Casimir inequalities for the spin-(½, 1) Heisenberg cross-coupled ladder

Each cell n ∈ ℤ has spins aₙ and bₙ of lengths ½ and 1 (ħ = 1), and

H = Σₙ [4 (aₙ·aₙ₊₁ + bₙ·bₙ₊₁) + aₙ·bₙ + 2 (aₙ·bₙ₊₁ + bₙ·aₙ₊₁)].

Bound the ground-state energy per cell, e, in exact rationals by adding angular momenta.

Bounds and percentage ranges are rounded outwards (lower ends down, upper ends up), but a fraction's decimal after ≈ is rounded to the nearest. The gap and percentages come from the printed bounds.

Averaged over n, let x = ⟨aₙ·aₙ₊₁⟩, y = ⟨bₙ·bₙ₊₁⟩, z = ⟨aₙ·bₙ⟩ and u = ⟨aₙ·bₙ₊₁ + bₙ·aₙ₊₁⟩/2, so that e = 4x + 4y + z + 4u. A block here is two groups of spins, with one coupling inside each and one between them. The pairs in a group of total length A add up to [A(A + 1) − Σs(s + 1)]/2, and groups of lengths A ≥ B have a scalar product in [−B(A + 1), AB]. A block's lowest level, averaged over its images under the lattice's symmetries, is a linear inequality on the means, and a linear program combines these.

Single bonds give x ≥ −3/4, y ≥ −2, z ≥ −1 and u ≥ −1, so e ≥ −3 − 8 − 1 − 4 = −16.

Blocks of three spins:
- a₂·(a₁ + a₃) ≥ −½×(1 + 1), so x ≥ −1/2 (the last optimum had −3/4).
- With a₁ + b₁ of length ½ or 3/2, 3 a₂·(a₁ + b₁) + a₁·b₁ is at least −9/4 − 1 = −13/4 or −15/4 + 1/2 = −13/4, so 3x + z + 3u ≥ −13/4 (was −25/4).
- b₂·(b₁ + b₃) ≥ −1×(2 + 1), so y ≥ −3/2 (was −2).
- a₂·(b₁ + b₃) ≥ −½×(2 + 1), so u ≥ −3/4 (was −1).
Then e = x + (3x + z + 3u) + 4y + u ≥ −1/2 − 13/4 − 6 − 3/4 = −21/2 = −10.5. An optimal point is x = −1/2, y = −3/2, z = 1/2, u = −3/4.

Blocks of four spins:
- a₂·(a₁ + b₁ + a₃) ≥ −½×(2 + 1), so 2x + u ≥ −3/2 (was −7/4).
- With a₂ + b₂ of length ½ or 3/2, (b₁ + b₃)·(a₂ + b₂) + 2 a₂·b₂ is at least −3/2 − 2 = −7/2 or −9/2 + 1 = −7/2, so y + z + u ≥ −7/4.
- b₂·(b₁ + a₃ + b₃) ≥ −1×(5/2 + 1), so 2y + u ≥ −7/2 (was −15/4).
Then e = 2(2x + u) + y + (y + z + u) + (2y + u) ≥ −3 − 3/2 − 7/4 − 7/2 = −39/4 = −9.75. An optimal point is x = −1/2, y = −3/2, z = 1/4, u = −1/2.

Blocks of five spins:
- With a₂ + b₂ of length ½ or 3/2, 3 (a₂ + b₂)·(b₁ + a₃ + b₃) + 7 a₂·b₂ is at least −21/4 − 7 = −49/4 or −63/4 + 7/2 = −49/4, so 3x + 6y + 7z + 9u ≥ −49/4 (was −53/4).
Then e = (9/7)x + (1/7)(3x + 6y + 7z + 9u) + (8/7)(2x + u) + (11/7)(2y + u) ≥ −9/14 − 7/4 − 12/7 − 11/2 = −269/28 ≈ −9.6071. An optimal point is x = −1/2, y = −3/2, z = 11/28, u = −1/2.

Blocks of six spins:
- With a₂ + b₂ of length ½ or 3/2, 3 (a₂ + b₂)·(a₁ + b₁ + a₃ + b₃) + 8 a₂·b₂ is at least −6 − 8 = −14 or −18 + 4 = −14, so 3x + 3y + 4z + 6u ≥ −7 (was −52/7).
Then e = (3/2)x + (1/4)(3x + 3y + 4z + 6u) + (7/8)(2x + u) + (13/8)(2y + u) ≥ −3/4 − 7/4 − 21/16 − 91/16 = −19/2 = −9.5. An optimal point is x = −1/2, y = −3/2, z = 1/2, u = −1/2.

All two-group blocks of up to six among seven consecutive spins (ordered a₁, b₁, a₂, …), with 10 unknowns, stay at −19/2.

From above, take products of blocks in which two groups at full length are coupled to their least total spin. The projection theorem gives the moments, and a bond between blocks has their product. Periods of 1, 2, 3 and 4 cells were searched.
- Single spins, repeated every two cells: point a₁, b₁ up and a₂, b₂ down. Then x = −1/4, y = −1, z = 1/2 and u = −1/2, so e ≤ −13/2 = −6.5.
- Pairs: nothing lower was found.
- Up to four spins, repeated every four cells: couple a₁ + b₁ + a₃ (spin 2) with a₂ to total spin 3/2, pointing up, so that, for example, ⟨b₁·a₂⟩ = −3/4, ⟨a₁·a₂⟩ = −3/8, ⟨bᶻ₁⟩ = 9/10, ⟨aᶻ₁⟩ = 9/20 and ⟨aᶻ₂⟩ = −3/10; couple b₂ + a₄ + b₄ (spin 5/2) with b₃ to total spin 3/2, pointing down, so that, for example, ⟨b₃·a₄⟩ = −7/10, ⟨b₂·b₃⟩ = −7/5, ⟨aᶻ₄⟩ = −21/50, ⟨bᶻ₂⟩ = −21/25 and ⟨bᶻ₃⟩ = 3/5. Then x = (−2×3/8 − 2×189/1000)/4 = −141/500, y = (−2×189/250 − 2×7/5)/4 = −539/500, z = (2×1/2 + 63/250 + 27/100)/4 = 761/2000 and u = (−3/4 − 5×189/500 − 7/10 − 9/50)/8 = −11/25, so e ≤ −13639/2000 = −6.8195.

Numerically, weighted clusters of 10 spins certify e ≥ −8.697 (2 s for the best cluster tried), and a matrix-product state of bond dimension 32 certifies e ≤ −8.470 (1 s). The gap between the rational bounds −19/2 and −13639/2000 is 2.68, about 32% of |e| ≈ 8.470. By the numerical bounds, the rational lower bound's own error is 29 to 39% of that gap.

The matrix-product state has x = −0.383, y = −1.331, z = 0.461 and u = −0.519 (uncertified). Its excess over −19/2 is the sum of each inequality's slack times its multiplier:

inequality | slack | multiplier | product
x ≥ −1/2 | 0.117 | 3/2 | 0.176
3x + 3y + 4z + 6u ≥ −7 | 0.588 | 1/4 | 0.147
2x + u ≥ −3/2 | 0.215 | 7/8 | 0.188
2y + u ≥ −7/2 | 0.319 | 13/8 | 0.518

These products, from the rounded means, add up to 1.029.

With coupling J on the u bonds, e = 4x + 4y + z + 2Ju. Other blocks then matter too:
- a₂·(a₁ + b₂ + a₃) ≥ −½×(2 + 1), so 2x + z ≥ −3/2.
- a₂·(a₁ + b₁ + a₃ + b₃) ≥ −½×(3 + 1), so x + u ≥ −1.
- b₂·(a₁ + b₁ + a₃ + b₃) ≥ −1×(3 + 1), so y + u ≥ −2.

J | optimal x, y, z, u | e ≥
0 to 1/2 | −1/2, −3/2, −1/2, 1/4 | −17/2 + (1/2)J
1/2 to 3/4 | −1/2, −3/2, −1/4, 0 | −33/4
3/4 to 4 | −1/2, −3/2, 1/2, −1/2 | −15/2 − J
4 to 16 | −1/4, −5/4, 1/2, −3/4 | −11/2 − (3/2)J